Weighted Anderson clusters for the spin-1 Heisenberg diamond chain with bonds between its nodes

Each cell n ∈ ℤ has spins aₙ, bₙ and cₙ of length 1 (ħ = 1), and

H = Σₙ [aₙ·bₙ + aₙ·cₙ + bₙ·aₙ₊₁ + cₙ·aₙ₊₁ + 1.5 bₙ·cₙ + aₙ·aₙ₊₁].

Bound the ground-state energy per cell, e, by sharing each coupling among its copies in a finite cluster, equally and then optimally.

Gaps come from the printed, rounded bounds.

If the translates of K add up to H, then e is at least K's lowest level. All bounds are verified and rounded outwards. On the consecutive sites a₁, b₁, c₁, a₂, b₂ (written a₁…b₂), equal shares give

K = (1/2) (a₁·b₁ + a₂·b₂) + a₁·c₁ + b₁·a₂ + c₁·a₂ + (3/2) b₁·c₁ + a₁·a₂.

The lowest sectors of K begin at −4.823 for total spin 0 (6 multiplets), −3 − √7 ≈ −5.646 for 1 (15), −4.264 for 2 (15) and −1.823 for 3 (10). So e ≥ −5.646.

The lowest multiplet has ⟨a₁·b₁⟩ = 0.89 and ⟨a₂·b₂⟩ = −1.14. To first order, moving part of a positive coupling to a copy with a higher mean raises the level. Optimizing and rounding gives

K = a₁·b₁ + a₁·c₁ + b₁·a₂ + c₁·a₂ + 1.5 b₁·c₁ + a₁·a₂.

The lowest sectors of K begin at −4 for total spin 0, −5 for 1, −4 for 2 and −2 for 3. So e ≥ −5. These shares leave b₂ out altogether.

Matrix-product states of bond dimension χ give e ≤ −3.927 (χ = 2), −4.120 (χ = 4), −4.359 (χ = 8), −4.387 (χ = 16) and −4.401 (χ = 32 to 48). For 8 of the 13 clusters tried, picked by their results, the table has the lower bound with equal shares, that level's total spin, and the bound with optimized shares. A gap is the distance to −4.401 as a fraction of |e| ≈ 4.401.

cluster | spins | states | equal shares | total spin | gap | optimized | gap | time
a₁…a₂ | 4 | 81 | −5 | 0 | 14% | −5 | 14% | 0.02 s
a₁…b₂ | 5 | 243 | −5.646 | 1 | 28% | −5 | 14% | 0.04 s
a₁…c₂ | 6 | 729 | −5 | 0 | 14% | −5 | 14% | 0.02 s
a₁…a₃ | 7 | 2187 | −4.50001 | 1 | 2.2% | −4.50001 | 2.2% | 0.04 s
b₁…b₃ | 7 | 2187 | −5.779 | 1 | 31% | −5.00001 | 14% | 0.1 s
c₁…c₃ | 7 | 2187 | −5.779 | 1 | 31% | −5.00001 | 14% | 0.1 s
a₁…b₃ | 8 | 6561 | −5.180 | 0 | 18% | −4.50001 | 2.2% | 0.5 s
a₁…c₃ | 9 | 19683 | −4.559 | 0 | 3.6% | −4.50001 | 2.2% | 0.8 s

So −4.50001 ≤ e ≤ −4.401. The lower bound comes from the row a₁…a₃, whose shares are listed below. The cluster b₁…b₃, which cuts a₁·b₁, a₁·c₁, a₁·a₂ on the left and a₃·c₃, b₃·a₄, b₃·c₃, a₃·a₄ on the right, leaves an optimized gap of 0.59901, which is 6.0 times the 0.09901 of a₁…a₃, which cuts b₀·a₁, c₀·a₁, a₀·a₁ on the left and a₃·b₃, a₃·c₃, a₃·a₄ on the right.

On a₁…a₃, the rounded shares below, listed from left to right, prove e ≥ −4.50001. At the optimum, some state of the lowest level gives all copies of a term one mean. The means are uncertified.

term | copies' means at equal shares | new shares | common mean at the optimum | trial state
aₙ·bₙ | 0.00, 0.00 | 0.5, 0.5 | 0.000 | 0.000
aₙ·cₙ | 0.00, 0.00 | 0.5, 0.5 | 0.000 | 0.000
bₙ·aₙ₊₁ | 0.00, 0.00 | 0.5, 0.5 | 0.000 | 0.000
cₙ·aₙ₊₁ | 0.00, 0.00 | 0.5, 0.5 | 0.000 | 0.000
bₙ·cₙ | −2.00, −2.00 | 0.75, 0.75 | −2.000 | −2.000
aₙ·aₙ₊₁ | −1.50, −1.50 | 0.5, 0.5 | −1.500 | −1.401

With coupling J on aₙ·bₙ, aₙ·cₙ, bₙ·aₙ₊₁, cₙ·aₙ₊₁ and aₙ·aₙ₊₁, the cluster a₁…b₂ has these rounded best shares. The upper bounds use χ ≤ 16.

J | equal-share bound | shares of aₙ·bₙ | e ≥ | e ≤
0.25 | −3.597 | 0.25, 0 | −3.5 | −3.346
0.5 | −4.232 | 0.5, 0 | −4 | −3.693
1.5 | −7.235 | 1.5, 0 | −6 | −5.082
2 | −8.969 | 1.5, 0.5 | −8.175 | −6.772